Weighted clusters for the SU(3) Heisenberg model on a partly triangle-decorated Union Jack lattice, J = (1, 0.4, 0.3, 1)

SU(3) spins, each with three colours, sit on the infinite Union Jack lattice with an extra site joined to both ends of each bond of one kind. Its 2D cell has six sites (A, B, C1 to C4), and A(1,0) is A shifted by (1,0) cells. Each cell's 14 bonds form four symmetry classes:
class 1, J₁ = 1: A–A(1,0), A–A(0,1) (original bonds, making a connected net)
class 2, J₂ = 0.4: A–B, A–B(1,0), A–B(0,−1), A–B(1,−1) (original bonds, making a connected net)
class 3, J₃ = 0.3: A–C1, A–C2, A–C3, A–C4(1,−1) (making four-arm stars)
class 4, J₄ = 1: B–C1, B–C2(0,1), B–C3(−1,0), B–C4 (making four-arm stars)
H = Σ J Pᵢⱼ counts each bond once. Pᵢⱼ swaps two sites' colours. Bound the ground-state energy per site, e.

Bounds are rounded outwards (lower ones down, upper ones up). Gaps and percentages come from the printed numbers.

Let p₁, p₂, p₃, p₄ be the means of ⟨P⟩ over each class. Then e = (1/3)p₁ + (4/15)p₂ + 0.2 p₃ + (2/3)p₄. The contents of Young diagrams with at most three rows show 4p₄ ≥ −2 on a four-arm star (B, C1, C4, C2(0,1), C3(−1,0)), 4p₁ + 4p₂ ≥ −2 on an eight-arm star, 4p₁ + 4p₃ ≥ −2 on an eight-arm star and 4p₂ + 4p₄ ≥ −2 on an eight-arm star. Multiplying by 2/15, 1/30, 0.05 and 1/30 and summing gives e ≥ −0.5000.

Any state bounds e from above. These repeat a unit along the given cell vectors, perhaps with commuting or disjoint gates on top, so that interval arithmetic can evaluate them on the infinite lattice.
optimized unit | repeated by | e ≤
twelve unentangled spins | (1,1) (1,−1) | 10⁻⁶
one 9-site and three 5-site clusters | (2,0) (0,2) | −0.2853
one 9-site and three 5-site clusters joined by two 3-site gates | (2,0) (0,2) | −0.2984

For Anderson's cluster bound, spread one cell's total couplings, 2 for p₁, 1.6 for p₂, 1.2 for p₃ and 4 for p₄, over the matching terms in a cluster, to make an operator W. Averaged over its symmetry copies, ⟨W⟩ = 6e in the ground state, so e ≥ λ/6 for its lowest eigenvalue λ. The weights can be tuned, and other terms added with weights that cancel over equivalent places, since neither changes that average. These are four of 28 clusters tried with tuned weights, each the best trade-off of bound and simplicity in its size range, except III, picked as a weaker contrast:
I, B with six of its eight neighbours: B, C1, A, A(−1,0), A(0,1), C2(0,1), C3(−1,0)
II, B with its eight neighbours: B, A, A(−1,0), A(0,1), A(−1,1), C1, C4, C2(0,1), C3(−1,0)
III, A with eight of its twelve neighbours: A, C1, C2, B, B(0,−1), A(0,1), A(0,−1), B(1,0), B(1,−1)
IV, a triangle with eight of its 21 neighbours: A, B, A(0,1), A(−1,0), A(−1,1), C1, C2(0,1), C4, C3(−1,0), B(0,1), B(0,−1)

The table has certified lower bounds on e, with the number of free weights in brackets. The gap is from a row's best bound to the best trial state's energy, relative to 0.7873, that state's depth below the infinite-temperature energy 22/45.
cluster | sites | bonds by class | equal weights | tuned weights | added pair terms | added three-site terms | gap | seconds
I | 7 | 2+3+3+3 | −0.6776 | −0.6630 (3) | −0.6630 (4) | −0.6605 (8) | 46% | 0.3
II | 9 | 4+4+4+4 | −0.4768 | none free | none free | none free | 23% | <0.1
III | 9 | 2+8+2+2 | −0.9221 | −0.8850 (3) | −0.8837 (7) | −0.8781 (19) | 74% | 0.9
IV | 11 | 4+8+4+4 | −0.5710 | −0.4768 (2) | −0.4768 (4) | not run | 23% | 6
The 7 sites of I beat the 9 of III by 0.2176.

Number the sites of II from 1 to 9. Equal weights put 0.5 for p₁ on 2–3, 2–4, 3–5, 4–5; 0.4 for p₂ on 1–2, 1–3, 1–4, 1–5; 0.3 for p₃ on 2–6, 3–9, 4–8, 5–7; 1 for p₄ on 1–6, 1–7, 1–8, 1–9. For the Young diagrams [4,3,2], [3,3,3], [4,4,1], [5,3,1], [5,2,2], W's lowest levels are −2.8606, −2.8096, −2.6868, −2.4730, −2.3766, and no other sector goes below the least of them. Interval Cholesky factorization proves W ≥ −2.8606, so e ≥ −0.4768.

So −0.4768 ≤ e ≤ −0.2984, which is 0.2984 to 0.4768 below the unentangled state's 0.
uncertified mean | optimum of cluster II | best trial state | difference × coefficient in e
p₁ | −0.4049 | −0.1071 | 0.0993
p₂ | 0.2557 | 0.1487 | −0.0285
p₃ | −0.5506 | 0.0483 | 0.1198
p₄ | −0.4498 | −0.4681 | −0.0122
The last column adds up to 0.1784, which is cluster II's gap.

Reusing cluster II, without added terms, at other values of J₂ gives these bounds, beside its uncertified means:
J₂ | e ≥ | p₁ | p₂ | p₃ | p₄
−0.2 | −0.6644 | −0.49 | 0.49 | −0.54 | −0.49
0 | −0.5987 | −0.48 | 0.49 | −0.55 | −0.49
0.2 | −0.5333 | −0.48 | 0.49 | −0.56 | −0.49
0.6 | −0.4512 | −0.25 | −0.08 | −0.39 | −0.38
0.8 | −0.4686 | −0.24 | −0.18 | −0.42 | −0.32
1.2 | −0.5344 | −0.24 | −0.30 | −0.42 | −0.19
Used as a trial state at another J₂, the original ground state has energy e + ((2/3)p₂)(J₂ − 0.4), which can't be below that row's bound. Since e ≤ −0.2984, J₂ = 1.2 gives p₂ ≥ (−0.5344 + 0.2984)/(8/15) ≥ −0.443 and J₂ = −0.2 gives p₂ ≤ (−0.6644 + 0.2984)/(−0.4) ≤ 0.915.